Lowest level of a quantum-well structure with 450 meV barriers

In this cross-section the outer rectangles reach to infinity. The inner columns are 6, 4 and 3 nm wide, and the inner rows, from the top, 6 and 6 nm high.

  1    2    3    4    5
  6   [7]  [8]  [9] [10]
[11] [12]  13  [14]  15
 16   17   18  [19]  20

Brackets mark the well material, with V = 0 and effective mass m = 0.025. Elsewhere V = 450 meV and m = 0.067. Bound the lowest level E of −∇·c∇ + V in the plane, where c = (38.1/m) meV·nm², and its binding energy below the continuum of the quantum wells. Then bound the probabilities of some well-occupied rectangles.

Bounds, including those on the binding energy and probabilities, are rounded outwards (lower ones down, upper ones up). Gaps, binding energies and the probabilities' ranges come from the printed bounds.

In meV and nm, c = 1524 in the well and 568.7 outside. Motion along any one column or row costs at least that line's one-dimensional lowest level ε.

line | well widths | ε ≥
column 1, 6, 11, 16 | 6 nm | 112.2
column 2, 7, 12, 17 | 12 nm | 47.4
column 3, 8, 13, 18 | 6 nm | 112.2
column 4, 9, 14, 19 | unbounded | 0
column 5, 10, 15, 20 | 6 nm | 112.2
row 1, 2, 3, 4, 5 | no well | 450
row 6, 7, 8, 9, 10 | unbounded | 0
row 11, 12, 13, 14, 15 | unbounded and 3 nm | 0
row 16, 17, 18, 19, 20 | 3 nm | 216.4

The outermost lines put the continuum's edge between 112.271 and 112.272. With ε as the potential along the other axis, and the smaller c throughout, the adiabatic bound is E ≥ 72.5 by columns and 25.6 by rows. Hard walls around a 6 nm strip give E ≤ 1524×π²/36 ≤ 417.9, too high to show binding.

Hersch's method gives each shared border its own number p, and adds p∫ψ² over that border to the energy on one side and −p∫ψ² on the other, which changes nothing in total. Each rectangle then separates into intervals with these Robin coefficients at their ends (c∂ψ/∂n + pψ = 0), and E is at least the lowest rectangle's level. The table gives each interval's two coefficients and its ground state, with rounded constants and coordinates measured within the rectangle, and adds up the exact levels, each rounded down.

rectangle | x ends: ground state | y ends: ground state | level ≥
1 | (open, −430): exp(0.756x) | (−90, open): exp(−0.158y) | 450 − 325.2 − 14.3 = 110.5
2 | (430, 20): sin(0.236x + 0.30) | (−460, open): exp(−0.809y) | 450 + 31.6 − 372.2 = 109.4
3 | (−20, 40): cos(0.0777x + 0.43) | (−450, open): exp(−0.791y) | 450 + 3.4 − 356.2 = 97.2
4 | (−40, 40): exp(−0.0703x) | (−440, open): exp(−0.774y) | 450 − 2.9 − 340.5 = 106.6
5 | (−40, open): exp(−0.0703x) | (−440, open): exp(−0.774y) | 450 − 2.9 − 340.5 = 106.6
6 | (open, −260): exp(0.457x) | (−360, 90): cosh(0.633(6−y) + 0.26) | 450 − 118.9 − 228.2 = 102.9
7 | (260, 60): cos(0.169x − 0.79) | (30, 460): sin(0.187(6−y) + 0.55) | 43.7 + 53.2 = 96.9
8 | (−60, 90): cos(0.0503x + 0.66) | (260, 450): cos(0.247y − 0.61) | 3.8 + 92.7 = 96.5
9 | (−90, 120): sin(0.0433(3−x) + 0.50) | (290, 440): cos(0.251y − 0.65) | 2.8 + 95.8 = 98.6
10 | (−120, open): exp(−0.0787x) | (390, 440): cos(0.266y − 0.77) | −9.5 + 107.5 = 98.0
11 | (open, −100): exp(0.0656x) | (440, 360): cos(0.262y − 0.83) | −6.6 + 104.2 = 97.6
12 | (100, 330): cos(0.194x − 0.33) | (460, −30): sin(0.160y + 0.49) | 57.4 + 39.0 = 96.4
13 | (−330, −270): cosh(0.634(4−x) − 0.97) | (120, −260): cosh(0.459y + 0.50) | 450 − 228.3 − 119.6 = 102.1
14 | (270, 210): cos(0.311x − 0.52) | (470, −290): sinh(0.179y + 0.66) | 147.7 − 48.8 = 98.9
15 | (−210, open): exp(−0.369x) | (20, −390): cosh(0.686y + 0.051) | 450 − 77.6 − 267.8 = 104.6
16 | (open, −30): exp(0.0528x) | (open, −440): exp(0.774y) | 450 − 1.6 − 340.5 = 107.9
17 | (30, 380): sin(0.240(6−x) + 0.35) | (open, −460): exp(0.809y) | 450 + 32.8 − 372.2 = 110.6
18 | (−380, −400): cosh(0.758x − 1.4) | (open, −120): exp(0.211y) | 450 − 326.5 − 25.4 = 98.1
19 | (400, 440): cos(0.401x − 0.58) | (open, −470): exp(0.308y) | 245.1 − 145.0 = 100.1
20 | (−440, open): exp(−0.774x) | (open, −20): exp(0.0352y) | 450 − 340.5 − 0.8 = 108.7

Hence E ≥ 96.4, set by rectangle 12. Subdividing tightens this. Each row below uses the optimal p on its grid for the lower bound, and Rayleigh–Ritz with piecewise biquadratic functions for the upper one. Those end in exponential tails.

parts per inner side | per open side | numbers p | lower | upper | gap/binding | time
1 | 1 | 31 | 97.9 | 116.9 | 219% | 7 ms
2 | 2 | 142 | 102.1 | 104.7 | 30% | 20 ms
4 | 4 | 604 | 103.17 | 103.69 | 6.0% | 60 ms
8 | 8 | 2488 | 103.48 | 103.62 | 1.6% | 0.4 s
16 | 17 | 10676 | 103.574 | 103.608 | 0.39% | 2.5 s

It binds by 8.663 to 8.698 meV (the table divides by the first), where the adiabatic bound allows 39.8 and the certificate 15.9.

Add a potential ±v where the ground state has probability P. As a trial state it gives E(±v) ≤ E ± vP, so with E ≤ 103.608, Hersch's lower bounds on E(+v) and E(−v) confine P.

place | v | E(+v) ≥ | E(−v) ≥ | proved range of P | best trial state
11 | 5 | 104.363 | 102.343 | 15.1% to 25.3% | 19.9%
7 | 5 | 104.407 | 102.507 | 15.9% to 22.1% | 18.9%
12 | 5 | 104.345 | 102.566 | 14.7% to 20.9% | 17.7%
10 | 5 | 104.021 | 102.734 | 8.2% to 17.5% | 12.5%
the barrier | 5 | 103.983 | 102.985 | 7.5% to 12.5% | 10.0%